Moments of a positive wave function for a sextic potential in two dimensions

(a) A particle in two dimensions has H = −∇² + V with V = r⁶ − r⁴ − 10r² (ħ²/2m = 1). E₀ is its lowest energy. Enclose E₀ by the method of Handy and Bessis, with no trial state.
(b) E₀ is its lowest energy with angular momentum ℓ = 2. The rest is as in (a).
(c) E₀ is its lowest energy with angular momentum ℓ = 3. The rest is as in (a).

Bounds are rounded outwards (lower ones down, upper ones up). Gaps and percentages come from the rounded numbers as printed.

(a) The ground state has no node, so work among radial states. Here ∇²ψ = ψ″ + ψ′/r, with weight r.

The lowest eigenfunction ψ is positive, so μₙ = (r²ⁿ e^(r²/4 − r⁴/4), ψ) are moments of a positive measure; set μ₀ = 1. Moving H onto the test function gives Eμₙ = (H(r²ⁿ e^(r²/4 − r⁴/4)), ψ), which fixes each next moment.

Eμ₀ = −μ₀ − 25μ₁/4 gives μ₁ = (−4E − 4)/25. Now μ₁ ≥ 0, that is E ≤ −1.

Eμ₁ = −4μ₀ − 3μ₁ − 9μ₂/4 gives μ₂ = (16E² + 64E − 352)/225. By Cauchy–Schwarz, μ₀μ₂ − μ₁² ≥ 0, that is 16E² + 82E − 559 ≥ 0. Its real zeros are near −9.0049 and 3.88. It is negative on [−9, −1], so E₀ < −9.

Eμ₂ = −16μ₁ − 5μ₂ + 7μ₃/4 gives μ₃ = (64E³ + 576E² − 2432E − 9344)/1575. By Cauchy–Schwarz, μ₁μ₃ − μ₂² ≥ 0, that is −16E⁴ − 146E³ + 457E² + 2888E − 2074 ≥ 0. Its real zeros are near −10.0525, −4.28, 0.664 and 4.54. It is negative for E ≤ −10.06, so E₀ > −10.06.

Eμ₃ = −36μ₂ − 7μ₃ + 23μ₄/4 gives μ₄ = (256E⁴ + 4096E³ + 22528E² − 40960E − 616448)/36225. By Cauchy–Schwarz, μ₂μ₄ − μ₃² ≥ 0, that is −16E⁶ − 274E⁵ + 795E⁴ + 21328E³ − 7656E² − 297992E − 119436 ≥ 0. Its real zeros are near −14.4, −9.88385, −4.01, −0.410, 4.47 and 7.13. It is negative on [−9.883, −9], so E₀ < −9.883.

So −10.060 ≤ E₀ ≤ −9.883, a gap of 2.8% of the zero-point energy (6.26). Numerically (uncertified) E₀ ≈ −9.9376. On the same scale the lower bound misses it by 2.0%, and the upper bounds −1.000, −9.000 and −9.883 by 143%, 15% and 0.87%.

(b) Writing ψ = r²e^(2iθ)f(r) makes f a radial function in 6 dimensions, with ∇²f = f″ + 5f′/r and weight r⁵.

The lowest eigenfunction f is positive, so μₙ = (r²ⁿ e^(r²/4 − r⁴/4), f) are moments of a positive measure; set μ₀ = 1. Moving H onto the test function gives Eμₙ = (H(r²ⁿ e^(r²/4 − r⁴/4)), f), which fixes each next moment.

Eμ₀ = −3μ₀ − 9μ₁/4 gives μ₁ = (−4E − 12)/9. Now μ₁ ≥ 0, that is E ≤ −3.

Eμ₁ = −12μ₀ − 5μ₁ + 7μ₂/4 gives μ₂ = (−16E² − 128E + 192)/63. By Cauchy–Schwarz, μ₀μ₂ − μ₁² ≥ 0, that is −16E² − 114E + 45 ≥ 0. Its real zeros are near −7.5000 and 0.375. It is negative for E ≤ −7.51, so E₀ > −7.51.

Eμ₂ = −32μ₁ − 7μ₂ + 23μ₃/4 gives μ₃ = (−64E³ − 960E² − 6400E − 5376)/1449. By Cauchy–Schwarz, μ₁μ₃ − μ₂² ≥ 0, that is −16E⁴ − 242E³ + 95E² + 7104E − 1548 ≥ 0. Its real zeros are near −12.9, −7.25531, 0.218 and 4.77. It is negative on [−7.255, −3], so E₀ < −7.255.

Eμ₃ = −60μ₂ − 9μ₃ + 39μ₄/4 gives μ₄ = (−256E⁴ − 6144E³ − 148480E² − 958464E + 866304)/56511. By Cauchy–Schwarz, μ₂μ₄ − μ₃² ≥ 0, that is −16E⁶ − 434E⁵ + 905E⁴ + 62656E³ − 37296E² − 2311200E + 658800 ≥ 0. Its real zeros are near −22.0, −13.7, −7.41731 and 0.284. It is negative on [−7.51, −7.418], so E₀ > −7.418.

So −7.418 ≤ E₀ ≤ −7.255, a gap of 1.8% of the height above the bottom of the well (8.85). Numerically (uncertified) E₀ ≈ −7.3443. On the same scale the lower bounds −7.510 and −7.418 miss it by 1.9% and 0.83%, and the upper bounds −3.000 and −7.255 by 49% and 1.0%.

(c) Writing ψ = r³e^(3iθ)f(r) makes f a radial function in 8 dimensions, with ∇²f = f″ + 7f′/r and weight r⁷.

Eμ₀ = −4μ₀ − μ₁/4 gives μ₁ = −4E − 16. Now μ₁ ≥ 0, that is E ≤ −4.

Eμ₁ = −16μ₀ − 6μ₁ + 15μ₂/4 gives μ₂ = (−16E² − 160E − 320)/15. By Cauchy–Schwarz, μ₀μ₂ − μ₁² ≥ 0, that is −8E² − 65E − 130 ≥ 0. Its real zeros are near −4.56639 and −3.56. It is negative for E ≤ −4.567, so E₀ > −4.567.

Eμ₂ = −40μ₁ − 8μ₂ + 31μ₃/4 gives μ₃ = (−64E³ − 1152E² − 16000E − 48640)/465. By Cauchy–Schwarz, μ₁μ₃ − μ₂² ≥ 0, that is −8E⁴ − 145E³ + 245E² + 7000E + 16600 ≥ 0. Its real zeros are near −17.4, −4.50555, −3.60 and 7.36. It is negative on [−4.505, −4], so E₀ < −4.505.

So −4.567 ≤ E₀ ≤ −4.505, a gap of 0.53% of the height above the bottom of the well (11.7). Numerically (uncertified) E₀ ≈ −4.5344. On the same scale the lower bound misses it by 0.28%, and the upper bounds −4.000 and −4.505 by 4.6% and 0.25%.